The 4dσ level of FBe¹²⁺ at R = 1 bohr

An electron in ℝ³ has H = −½Δ − 9/r_A − 4/r_B in atomic units, with A and B fixed 1 apart. In ξ = r_A+r_B and η = r_B−r_A, 4dσ has axial angular momentum m = 0, one node in ξ and 2 nodes in η. We enclose the 4dσ eigenvalue E.

Bounds are rounded outwards (lower ones down, upper ones up). Gaps and percentages come from the printed numbers, unless stated otherwise.

At R = 0 the level is the 4d state of charge 13, at −169/32. 2sσ, 3pσ and 4dσ never cross, so at large R they end at −81/8 (n = 2 on A), −9/2 (n = 3 on A) and −81/32 (n = 4 on A), 4dσ with parabolic numbers n₁ = 1, n₂ = 2.

With E = −2p², 2r_Ar_B(H−E) splits into
X = −∂(ξ²−1)∂ + p²(ξ²−1) − 13ξ on ξ > 1 and Y = −∂(1−η²)∂ + p²(1−η²) − 5η on |η| < 1.
Let α be X's second eigenvalue, and β Y's third. Both grow with p, and they cancel at the p of 4dσ. So any p and λ with α ≥ λ ≥ −β prove E ≥ −2p², and the reverse inequalities prove the reverse.

For a lower bound take p = 1.79 and λ = −8, and put ν = 13/2p = 650/179 and x = 3.58(ξ−1). Expand in Laguerre functions, f = e^(−x/2) Σ cₖLₖ(x). X is the diagonal 7.16(k+1/2) − ν(ν−1) − 13, plus D†D with D = x d/dx + x/2 − 471/179. D†D is a sum of squares that link neighbouring k. Dropping the squares that reach k ≥ 3 can only lower X + 8. It leaves a diagonal tail ≥ 10.5 and this form, exact in the proof and rounded here:
−10.97c₀² − 3.815c₁² + 3.345c₂² + (2.631c₀ + c₁)² + (1.631c₁ + 2c₂)².
Gaussian elimination, here and below on the exact form, gives the pivots −4.05 (c₀), 1.56 (c₁), 0.500 (c₂). Each negative one counts an eigenvalue under λ, and with one negative pivot, α ≥ −8.

On series Σ (2l+1)uₗPₗ(η) of Legendre polynomials, Y − 8 has the form Σ [(2l+1)(l²+l−13)uₗ² + 5(l+1)(uₗ−uₗ₊₁)² + 3.2041(l+1)(l+2)(uₗ−uₗ₊₂)²/(2l+3)]. Dropping the squares that reach l ≥ 6 leaves a tail ≥ 29 and this symmetric 6×6 band matrix:
l | diagonal | to l+1 | to l+2 | pivot
0 | −5.864 | −5 | −2.136 | −5.86
1 | −14.16 | −10 | −3.845 | −9.89
2 | −2.371 | −15 | −5.493 | 5.17
3 | 38.97 | −20 | −7.120 | 13.4
4 | 113.5 | −25 | – | 28.7
5 | 219.1 | – | – | 153
With 2 negative pivots, β ≥ 8 and E ≥ −2(1.79)² ≥ −6.41.

For an upper bound keep every square, but set the coefficients with k ≥ 3 or l ≥ 6 to zero, which can only raise α and β. At p = 1.77, λ = −8.1 and ν = 650/177, X + 8.1 gives
−11.17c₀² − 4.094c₁² + 2.986c₂² + (2.672c₀ + c₁)² + (1.672c₁ + 2c₂)² + (0.6723c₂)²,
with pivots −4.03 (c₀), 1.47 (c₁), −0.151 (c₂), so α < −8.1. Y − 8.1 gives Σ [(2l+1)(l²+l−13.1)uₗ² + 5(l+1)(uₗ−uₗ₊₁)² + 3.1329(l+1)(l+2)(uₗ−uₗ₊₂)²/(2l+3)]:
l | diagonal | to l+1 | to l+2 | pivot
0 | −6.011 | −5 | −2.089 | −6.01
1 | −14.54 | −10 | −3.759 | −10.4
2 | −3.041 | −15 | −5.371 | 4.26
3 | 38.02 | −20 | −6.962 | 5.55
4 | 121.0 | −25 | – | −108
5 | 258.0 | – | – | 293
With 3 negative pivots, β < 8.1 and E < −6.26.

Keeping N Laguerre and L Legendre terms, and tuning p, gives these bounds on E. The spreads are the distances between the two bounds on α, and on β, at the true p.
N | L | α spread | β spread | lower | upper | gap/(−E) | time
0 | 0 | – | – | −13.7 | none | – | 8 ms
3 | 4 | 0.05 | 1 | −6.80 | −6.23 | 9.0% | 9 ms
3 | 6 | 0.05 | 0.01 | −6.354 | −6.317 | 0.58% | 8 ms
4 | 8 | 0.0002 | 2×10⁻⁵ | −6.331102 | −6.331011 | 0.0014% | 7 ms
5 | 8 | 4×10⁻⁶ | 2×10⁻⁵ | −6.331059 | −6.331048 | 0.00017% | 8 ms
6 | 10 | 2×10⁻⁷ | 5×10⁻⁹ | −6.33104920 | −6.33104909 | 1.7×10⁻⁶% | 7 ms
The first row, with no squares, solves 6p + 6.5/p − 42.25/p² = 12. With long cuts but one whole group of squares omitted, the bound is −9.60 without 5(1−η) (52% too low), −7.96 without D†D (26% too low) and −7.22 without p²(1−η²) (14% too low).

Uncertified, the eigenfunctions of X and Y for 4dσ have ⟨ξ⟩ = 1.872, ⟨ξ²⟩ = 4.324, ⟨η⟩ = −0.245 and ⟨η²⟩ = 0.562. So ⟨1/r_A⟩ = 2(1.872 − 0.245)/(4.324 − 0.562) = 0.865, ⟨1/r_B⟩ = 2(1.872 + 0.245)/(4.324 − 0.562) = 1.13. Their unrounded values give ⟨−½Δ⟩ = 5.96 and, by the virial theorem, dE/dR = 0.38.

Changing B's charge at R = 1, cuts that reach a gap of 0.01% before rounding give:
Z_B | p | N | L | E
0 | 1.1 | 4 | 8 | [−2.5313, −2.5312]
1 | 1.3 | 4 | 8 | [−3.3070, −3.3068]
2 | 1.5 | 4 | 7 | [−4.2132, −4.2127]
3 | 1.6 | 4 | 7 | [−5.2317, −5.2312]
4 | 1.8 | 4 | 7 | [−6.3314, −6.3310]
5 | 1.9 | 4 | 7 | [−7.4661, −7.4656]
6 | 2.1 | 4 | 7 | [−8.5962, −8.5958]